6 to 51 fermions held together by a linear potential

N identical fermions move in the three-dimensional continuum at zero total momentum, with H = Σpᵢ²/2m + Σv(rᵢⱼ) over all pairs and v(r) = r. Units are ħ = m = 1. They have four spin states. Bound the bottom E of the spectrum when these hold 2 + 2 + 1 + 1, 4 + 4 + 4 + 4, 9 + 9 + 9 + 9 or 13 + 13 + 13 + 12 particles.

Bounds are rounded outwards (lower ones down, upper ones up), with each boson energy in the summary rounded up. Gaps come from the printed numbers.

Pairs. At zero total momentum H is the sum over pairs of ap² + v with a = 2/N (Hall–Post), so an even pair is above that operator's lowest even level, and an odd pair above its lowest odd one. Even pairs outnumber odd ones by at most Σ(column − row) over the Young diagram whose columns are the spin populations.
Stars. H is also half the sum, over each choice of a central particle, of the others moving independently around it in ap² + v with a = 1/(N − 1) (Lévy-Leblond). They must fill its levels by Pauli's rule. Let Fₙ be the sum of the lowest n states; labels such as 1p count the levels within a partial wave. A spin state with n particles then contributes [(N − n)Fₙ + nFₙ₋₁]/2.
Upper bounds come from determinants of oscillator orbitals, the lowest being exp(−r²/2s), filled in the order x, y, z, xx, xy, xz, yy, …. With Q quanta, their internal kinetic energy is (Q + (3/2)(N − 1))/2s, and their potential energy is a sum of Talmi integrals Iₖ, the means of v in the densities r²ᵏ exp(−r²/2s). As v is concave in r², any tangent α + λr² lies above it, and that solvable problem bounds E from the same side (envelope theory).

N = 2 + 2 + 1 + 1. At a = 1/3 the even and odd levels are at least 1.621 and 2.330. The diagram gives 5, so at least 5 of the 15 pairs are odd, and E ≥ 10 × 1.621 + 5 × 2.330 ≥ 27.86. At a = 1/5 the lowest states are at or above 1.367 (1s) and 1.965 (1p ×3), so E ≥ 4 F₂ + 7 F₁ = 4 × 3.332 + 7 × 1.367 ≥ 22.89. The determinant has Q = 2 and ⟨H⟩ = 4.75/s + (39/4)I₀ + (9/2)I₁ + (3/4)I₂. At s = 0.498, I₀, I₁, … ≈ 1.1261, 1.5015, 1.8018, so ⟨H⟩ ≈ 9.54 + 19.09 and E ≤ 28.63. The tangent at r = 1.34 has α ≈ 0.6700 and λ ≈ 0.3731, so E ≤ 15α + 9.5√(12λ) ≤ 30.16.

N = 4 + 4 + 4 + 4. At a = 1/8 the even and odd levels are at least 1.169 and 1.680. The diagram gives 0, so at least 60 of the 120 pairs are odd, and E ≥ 60 × 1.169 + 60 × 1.680 ≥ 170.9. At a = 1/15 the lowest states are at or above 0.948 (1s) and 1.362 (1p ×3), so E ≥ 24 F₄ + 8 F₃ = 24 × 5.034 + 8 × 3.672 ≥ 150.1. The determinant has Q = 12 and ⟨H⟩ = 17.25/s + (93/2)I₀ + 51I₁ + (45/2)I₂. At s = 0.274, I₀, I₁, … ≈ 0.8353, 1.114, 1.336, so ⟨H⟩ ≈ 63.0 + 125.7 and E ≤ 188.7. The tangent at r = 1.1 has α ≈ 0.5500 and λ ≈ 0.4545, so E ≤ 120α + 34.5√(32λ) ≤ 197.6.

N = 9 + 9 + 9 + 9. At a = 1/18 the even and odd levels are at least 0.892 and 1.282. The diagram gives −90, so at least 360 of the 630 pairs are odd, and E ≥ 270 × 0.892 + 360 × 1.282 ≥ 702.3. At a = 1/35 the lowest states are at or above 0.714 (1s), 1.027 (1p ×3), 1.249 (2s) and 1.298 (1d ×5), so E ≥ 54 F₉ + 18 F₈ = 54 × 10.236 + 18 × 8.938 ≥ 713.6. The determinant has Q = 52 and ⟨H⟩ = 52.25/s + (309/2)I₀ + 251I₁ + (103/2)I₂ + 110I₃ + 63I₄. At s = 0.174, I₀, I₁, … ≈ 0.66565, 0.88753, 1.0650, 1.2172, 1.3524, so ⟨H⟩ ≈ 300.3 + 599.6 and E ≤ 899.9. The tangent at r = 0.998 has α ≈ 0.4990 and λ ≈ 0.5010, so E ≤ 630α + 104.5√(72λ) ≤ 942.0.

N = 13 + 13 + 13 + 12. At a = 2/51 the even and odd levels are at least 0.794 and 1.141. The diagram gives −225, so at least 750 of the 1275 pairs are odd, and E ≥ 525 × 0.794 + 750 × 1.141 ≥ 1272. At a = 1/50 the lowest states are at or above 0.634 (1s), 0.912 (1p ×3), 1.109 (2s), 1.153 (1d ×5) and 1.325 (2p ×3), so E ≥ 57 F₁₃ + 39 F₁₂ + 6 F₁₁ = 57 × 14.219 + 39 × 12.894 + 6 × 11.569 ≥ 1382. The determinant has Q = 93 and ⟨H⟩ ≈ 84/s + 3081 √s. At s = 0.144, ⟨H⟩ ≈ 583.3 + 1169.2 and E ≤ 1753. The tangent at r = 0.961 has α ≈ 0.4805 and λ ≈ 0.5203, so E ≤ 1275α + 168√(102λ) ≤ 1837.

Summary. The first bound puts every pair in the even level. The gap is between the best lower bound and the upper one, relative to the trial state's kinetic energy.
N | no Pauli rule | parity | stars | upper bound | gap
2 + 2 + 1 + 1 | 24.31 | 27.86 | 22.89 | 28.63 | 8.1% (parity)
4 + 4 + 4 + 4 | 140.2 | 170.9 | 150.1 | 188.7 | 28% (parity)
9 + 9 + 9 + 9 | 561.9 | 702.3 | 713.6 | 899.9 | 62% (stars)
13 + 13 + 13 + 12 | 1012 | 1272 | 1382 | 1753 | 64% (stars)
Subtracting the energy of a Gaussian state of as many bosons proves that antisymmetry costs at least 27.86 − 24.39 = 3.47 for N = 6, 170.9 − 140.7 = 30.2 for N = 16, 713.6 − 563.7 = 149.9 for N = 36 and 1382 − 1016 = 366 for N = 51.